Four particles on a line with contact forces, of masses 4, 4, 1 and 1

In the 1D continuum (ħ = 1), four particles with masses 4, 4, 1 and 1 have
H = p₁²/8 + p₂²/8 + p₃²/2 + p₄²/2 − 2δ(x₁₃) − 2δ(x₁₄) − 2δ(x₂₃) − 2δ(x₂₄) − δ(x₃₄).
E is the bottom of the spectrum at zero total momentum, with no exchange symmetry imposed. Here xᵢⱼ = xᵢ − xⱼ.

Final and intermediate bounds are rounded outwards (lower ones down, upper ones up). Percentage gaps come from the printed bounds.

1. Pairs. If the momentum k is conjugate to a separation x, the lowest level of ak² − gδ(x) is −g²/(4a). A sum of such terms is at least the sum of their minima, and repulsions can be dropped. If each particle splits its kinetic energy equally among its attractive pairs, they get a = 11/48, 11/48, 11/48, 11/48, 1/3, and E ≥ −(4·4/(11/48) + 1/(1/3))/4 = −801/44 ≥ −18.21.

2. Local energy. The kinks of ψ = exp(−0.1(16|x₁₃| + 16|x₁₄| + 16|x₂₃| + 16|x₂₄| + 5|x₃₄|)) cancel every δ. With the particles in a given order, ψ decays along each gap at a rate that sums the coefficients across it. Let Q = Σ (change of rate at a particle)²/(its mass). With rates in units of 0.1, Hψ/ψ = −0.005Q. Up to symmetry, with relative multiplicities marked ×, the orders are
1234 (×2): rates 32, 64, 37; Q = 32²/4 + 32²/4 + 27² + 37² = 2610
1324 (×2): rates 32, 37, 37; Q = 32²/4 + 5² + 37² = 1650
1342: rates 32, 37, 32; Q = 32²/4 + 5² + 5² + 32²/4 = 562
3124: rates 37, 37, 37; Q = 37² + 37² = 2738
By Barta's inequality the worst order, 3124, gives E ≥ −0.005·2738 = −13.69.

3. The same ψ as a trial state. An order's weight is its relative multiplicity (1 unless marked) over the product of its rates:
Σ weights = 2/75776 + 2/43808 + 1/37888 + 1/50653 ≤ 0.00011819,
Σ weights·Q = 5220/75776 + 3300/43808 + 562/37888 + 2738/50653 ≥ 0.21310,
so E ≤ −0.005·0.21310/0.00011819 ≤ −9.01.

Result: −13.69 ≤ E ≤ −9.01. Relative to the trial state's total binding, 9.01, the gaps are 102% (equal shares) and 51.9% (local energy). Orders equivalent to 3124 hold 16.7% of ψ², and those equivalent to 1324, with the largest weight, hold 38.6%.

The same argument bounds each pair of fragments. Their largest Q add up to one of these values, each shown for one split:
234 and 1: 21² + 21² = 882
124 and 3: 16²/4 + 16²/4 + 32² = 1152
34 and 12: 5² + 5² = 50
24 and 13: 16²/4 + 16² + 16²/4 + 16² = 640
So the break-up threshold is at least −0.005·1152 = −5.76, and the cluster is bound by at least 3.25.

Second case. Four particles with masses 1, 1, 4 and 4 have
H = p₁²/2 + p₂²/2 + p₃²/8 + p₄²/8 − 2δ(x₁₂) − 6δ(x₁₃) − δ(x₁₄) − 6δ(x₂₃) − δ(x₂₄) − 4δ(x₃₄).

1. Pairs. If each particle splits its kinetic energy equally among its pairs, they get a = 1/3, 5/24, 5/24, 5/24, 5/24, 1/12, and E ≥ −(4/(1/3) + 2·36/(5/24) + 2/(5/24) + 16/(1/12))/4 = −139.8.

2. Local energy. The kinks of ψ = exp(−0.2(5|x₁₂| + 24|x₁₃| + 4|x₁₄| + 24|x₂₃| + 4|x₂₄| + 40|x₃₄|)) cancel every δ. With rates in units of 0.2, Hψ/ψ = −0.02Q. Up to symmetry the orders are
1234: rates 33, 56, 48; Q = 33² + 23² + 8²/4 + 48²/4 = 2210
1243: rates 33, 56, 88; Q = 33² + 23² + 32²/4 + 88²/4 = 3810
1324: rates 33, 73, 48; Q = 33² + 40²/4 + 25² + 48²/4 = 2690
1342: rates 33, 73, 33; Q = 33² + 40²/4 + 40²/4 + 33² = 2978
1423: rates 33, 73, 88; Q = 33² + 40²/4 + 15² + 88²/4 = 3650
3124: rates 88, 73, 48; Q = 88²/4 + 15² + 25² + 48²/4 = 3362
By Barta's inequality the worst order, 1243, gives E ≥ −0.02·3810 = −76.2.

3. The same ψ as a trial state.
Σ weights = 1/88704 + 1/162624 + 1/115632 + 1/79497 + 1/211992 + 1/308352 ≤ 0.000046611,
Σ weights·Q = 2210/88704 + 3810/162624 + 2690/115632 + 2978/79497 + 3650/211992 + 3362/308352 ≥ 0.13718,
so E ≤ −0.02·0.13718/0.000046611 ≤ −58.86.

Result: −76.2 ≤ E ≤ −58.86. Relative to the trial state's total binding, 58.86, the gaps are 138% (equal shares) and 29.5% (local energy). Orders equivalent to 1243 hold 13.2% of ψ², and those equivalent to 1342, with the largest weight, hold 27.0%.

The same argument bounds each pair of fragments. Their largest Q add up to one of these values, each shown for one split:
234 and 1: 28² + 36²/4 + 64²/4 = 2132
124 and 3: 9² + 9² = 162
123 and 4: 29² + 19² + 48²/4 = 1778
34 and 12: 40²/4 + 40²/4 + 5² + 5² = 850
24 and 13: 4² + 4²/4 + 24² + 24²/4 = 740
So the break-up threshold is at least −0.02·2132 = −42.64, and the cluster is bound by at least 16.22.

Third case. Four particles with masses 4, 1, 4 and 1 have
H = p₁²/8 + p₂²/2 + p₃²/8 + p₄²/2 − 3δ(x₁₃) − δ(x₁₄) − δ(x₂₃) − 6δ(x₂₄) − 2δ(x₃₄).

1. Pairs. If each particle splits its kinetic energy equally among its attractive pairs, they get a = 5/48, 11/48, 7/24, 5/12, 5/24, and E ≥ −(9/(5/48) + 1/(11/48) + 1/(7/24) + 36/(5/12) + 4/(5/24))/4 = −3846/77 ≥ −49.95.

2. Local energy. The kinks of ψ = exp(−0.2(30|x₁₃| + 4|x₁₄| + 4|x₂₃| + 15|x₂₄| + 8|x₃₄|)) cancel every δ. With rates in units of 0.2, Hψ/ψ = −0.02Q. Up to symmetry the orders are
1234: rates 34, 53, 27; Q = 34²/4 + 19² + 26²/4 + 27² = 1548
1243: rates 34, 53, 42; Q = 34²/4 + 19² + 11² + 42²/4 = 1212
1324: rates 34, 16, 27; Q = 34²/4 + 18²/4 + 11² + 27² = 1220
1342: rates 34, 16, 19; Q = 34²/4 + 18²/4 + 3² + 19² = 740
1423: rates 34, 53, 42; Q = 34²/4 + 19² + 11² + 42²/4 = 1212
1432: rates 34, 53, 19; Q = 34²/4 + 19² + 34²/4 + 19² = 1300
2134: rates 19, 53, 27; Q = 19² + 34²/4 + 26²/4 + 27² = 1548
2143: rates 19, 53, 42; Q = 19² + 34²/4 + 11² + 42²/4 = 1212
2314: rates 19, 53, 27; Q = 19² + 34²/4 + 26²/4 + 27² = 1548
2413: rates 19, 16, 42; Q = 19² + 3² + 26²/4 + 42²/4 = 980
3124: rates 42, 16, 27; Q = 42²/4 + 26²/4 + 11² + 27² = 1460
3214: rates 42, 53, 27; Q = 42²/4 + 11² + 26²/4 + 27² = 1460
By Barta's inequality a worst order, 1234, gives E ≥ −0.02·1548 = −30.96.

3. The same ψ as a trial state.
Σ weights = 1/48654 + 1/75684 + 1/14688 + 1/10336 + 1/75684 + 1/34238 + 1/27189 + 1/42294 + 1/27189 + 1/12768 + 1/18144 + 1/60102 ≤ 0.00048830,
Σ weights·Q = 1548/48654 + 1212/75684 + 1220/14688 + 740/10336 + 1212/75684 + 1300/34238 + 1548/27189 + 1212/42294 + 1548/27189 + 980/12768 + 1460/18144 + 1460/60102 ≥ 0.58050,
so E ≤ −0.02·0.58050/0.00048830 ≤ −23.77.

Result: −30.96 ≤ E ≤ −23.77. Relative to the trial state's total binding, 23.77, the gaps are 110% (equal shares) and 30.2% (local energy). Orders equivalent to 1234 hold 4.2% of ψ², and those equivalent to 1342, with the largest weight, hold 19.8%.

The same argument bounds each pair of fragments. Their largest Q add up to one of these values, each shown for one split:
234 and 1: 19² + 4²/4 + 23² = 894
134 and 2: 38²/4 + 26²/4 + 12² = 674
124 and 3: 4²/4 + 15² + 19² = 590
123 and 4: 30²/4 + 4² + 34²/4 = 530
34 and 12: 8²/4 + 8² = 80
24 and 13: 15² + 15² + 30²/4 + 30²/4 = 900
23 and 14: 4² + 4²/4 + 4²/4 + 4² = 40
So the break-up threshold is at least −0.02·900 = −18, and the cluster is bound by at least 5.77.